Order of two Bloch levels at Γ in a rectangular lattice with plane group p2gg

A particle in the infinite continuum has H = −∇² + V, with

V = 0.8 C₁ − 0.2 C₂ − 0.3 C₃
C₁ = cos x cos y
C₂ = cos 2x
C₃ = sin x sin 2y

The coordinates are the phases bᵢ·r of the cell's reciprocal basis, so ∇² = ∂x² + 0.75∂y², with energies in units of ħ²b₁²/2m. Reciprocal vectors G = (h, j) have integer entries, and |G|² = h² + 0.75j².

At Bloch vector k = (0, 0), sector A is even under (x, y) → (x + π, −y + π), and odd under (−x + π, y + π). Sector B is even under (−x, −y), and odd under (x + π, −y + π). Bound their lowest levels, E_A and E_B, and Δ = E_B − E_A.

Bounds are rounded outwards (lower ones down, upper ones up). Percentages, and bounds on Δ for this V, come from the printed numbers.

Term by term V ≥ −(0.8×1 + 0.2×1 + 0.3×1) = −1.3, and subdividing the cell proves V ≥ v = −1.01.

Sector A has symmetrized waves of kinetic energy 0.75, 1.75, 4, …, of which ten are needed.

function | kinetic energy t | mean square
f₁ = sin y | 0.75 | 1/2
f₂ = sin x cos y | 1.75 | 1/4
f₃ = sin 2x | 4 | 1/2
f₄ = cos x sin 2y | 4 | 1/4
f₅ = cos 2x sin y | 4.75 | 1/4
f₆ = sin 3y | 6.75 | 1/2
f₇ = sin x cos 3y | 7.75 | 1/4
f₈ = cos 2x sin 3y | 10.75 | 1/4
f₉ = cos 3x sin 2y | 12 | 1/4
f₁₀ = sin 2x cos 4y | 16 | 1/4

C₁f₁ = (1/2) f₄
C₂f₁ = f₅
C₃f₁ = (1/2) f₂ − (1/2) f₇
Vf₁ = −0.15 f₂ + 0.4 f₄ − 0.2 f₅ + 0.15 f₇
C₁f₄ = (1/4) f₁ + (1/4) f₅ + (1/4) f₆ + (1/4) f₈
C₂f₄ = (1/2) f₄ + (1/2) f₉
C₃f₄ = (1/4) f₃ − (1/4) f₁₀
Vf₄ = 0.2 f₁ − 0.075 f₃ − 0.1 f₄ + 0.2 f₅ + 0.2 f₆ + 0.2 f₈ − 0.1 f₉ + 0.075 f₁₀

So f₁ has energy θ = 0.75, and squared couplings (after normalization) w₂ = 0.15²/2 = 0.01125, w₄ = 0.4²/2 = 0.08, w₅ = 0.2²/2 = 0.02 and w₇ = 0.15²/2 = 0.01125. Orthogonal to f₁ and f₄, H ≥ t + v ≥ 1.75 − 1.01 = 0.74. So E = 0.62 is a lower bound if the Schur complement of H − E on f₁ and f₄ is nonnegative. Each other function lowers that by at most the product of its couplings over t + v − E, which leaves 1/2 × [[a, b], [b, c]], with
a = 0.13 − 0.01125/0.12 − 0.02/3.12 − 0.01125/6.12 ≥ 0.028
c = 1.64 − 0.005625/2.37 − 0.02/3.12 − 0.04/5.12 − 0.02/9.12 − 0.005/10.37 − 0.0028125/14.37 ≥ 1.6205
|b| = |0.2 + 0.02/3.12| ≤ 0.2065
As a > 0 and ac ≥ b², E_A ≥ 0.62. From above, f₁ + u f₄ has energy (0.75 + 0.4 u + 1.95 u²)/(1 + 0.5 u²), and u = −0.13 gives E_A ≤ 0.725.

Sector B starts at t = 0.75, 1, 1.75, …, of which eight are needed.

function | t | mean square
g₁ = cos y | 0.75 | 1/2
g₂ = cos x | 1 | 1/2
g₃ = sin x sin y | 1.75 | 1/4
g₄ = cos x cos 2y | 4 | 1/4
g₅ = cos 2x cos y | 4.75 | 1/4
g₆ = sin 2x sin 2y | 7 | 1/4
g₇ = sin x sin 3y | 7.75 | 1/4
g₈ = cos 3x | 9 | 1/2

C₁g₁ = (1/2) g₂ + (1/2) g₄
C₂g₁ = g₅
C₃g₁ = (1/2) g₃ + (1/2) g₇
Vg₁ = 0.4 g₂ − 0.15 g₃ + 0.4 g₄ − 0.2 g₅ − 0.15 g₇
C₁g₂ = (1/2) g₁ + (1/2) g₅
C₂g₂ = (1/2) g₂ + (1/2) g₈
C₃g₂ = (1/2) g₆
Vg₂ = 0.4 g₁ − 0.1 g₂ + 0.4 g₅ − 0.15 g₆ − 0.1 g₈

Here θ = 0.75, and w₂ = 0.4² = 0.16, w₃ = 0.15²/2 = 0.01125, w₄ = 0.4²/2 = 0.08, w₅ = 0.2²/2 = 0.02 and w₇ = 0.15²/2 = 0.01125. Keeping g₁ and g₂, with E = 0.355 below 1.75 − 1.01:
a = 0.395 − 0.01125/0.385 − 0.08/2.635 − 0.02/3.385 − 0.01125/6.385 ≥ 0.3277
c = 0.545 − 0.08/3.385 − 0.01125/5.635 − 0.01/7.635 ≥ 0.518
|b| = |0.4 + 0.04/3.385| ≤ 0.4119
As a > 0 and ac ≥ b², E_B ≥ 0.355. From above, g₁ + u g₂ has energy (0.75 + 0.8 u + 0.9 u²)/(1 + u²), and u = −0.83 gives E_B ≤ 0.419.

So far −0.37 ≤ Δ ≤ −0.201, which already puts B lower. Now let P project on a sector's n functions of least kinetic energy, listed above or not. Ritz's upper bound ignores the rest. Schur's lower bound keeps the couplings to them, but lowers V to −1.01 among them. Aronszajn's lowers W = V + 1.01 ≥ 0 to WP(PWP)⁻¹PW, and also bounds the second level, which Temple's inequality needs.

sector | n | Ritz (upper) | Schur | Aronszajn | Temple | (upper − best lower)/splitting | time
A | 1 | 0.75 | 0.61 | 0.62 | −0.74 | 39% | 3 ms
A | 4 | 0.7146 | 0.7048 | 0.7051 | 0.6817 | 2.9% | 3 ms
A | 9 | 0.707190 | 0.707140 | 0.707141 | 0.706722 | 0.015% | 3 ms
A | 20 | 0.70714431 | 0.70714423 | 0.70714423 | 0.70714301 | 2.4×10⁻⁵% | 3 ms
B | 1 | 0.75 | −0.19 | −0.06 | no bound | 245% | 3 ms
B | 3 | 0.414 | 0.368 | 0.371 | 0.228 | 13% | 3 ms
B | 7 | 0.3788 | 0.3767 | 0.3768 | 0.3620 | 0.61% | 3 ms
B | 16 | 0.37702819 | 0.37702755 | 0.37702755 | 0.37701384 | 0.00019% | 3 ms

Hence −0.33011676 ≤ Δ ≤ −0.33011604, and B is lower. Among all the levels at this k (uncertified), E_A is band 3 and E_B is band 2.

First-order perturbation theory gives Δ = 0, missing the splitting. Second order gives 0.75 − 0.01125/1 − 0.08/3.25 − 0.02/4 − 0.01125/7 ≈ 0.70753 for A, which is provably too high, by about 0.12% of |Δ|. For B it gives 0.75 − 0.16/0.25 − 0.01125/1 − 0.08/3.25 − 0.02/4 − 0.01125/7 ≈ 0.06753, which is provably too low, by about 94% of |Δ|.

By Hellmann–Feynman, ⟨C⟩ is a level's slope in that term's amplitude. Every term has mean 0 in f₁ and g₁. The means in the converged states are uncertified, and the last column is proved.

term | mean in state A | in state B | Δ without the term
C₁ | −0.07 | −0.55 | [−0.000001, 0.000001]
C₂ | 0.05 | 0.28 | [−0.286, −0.285]
C₃ | 0.07 | 0.04 | [−0.336, −0.335]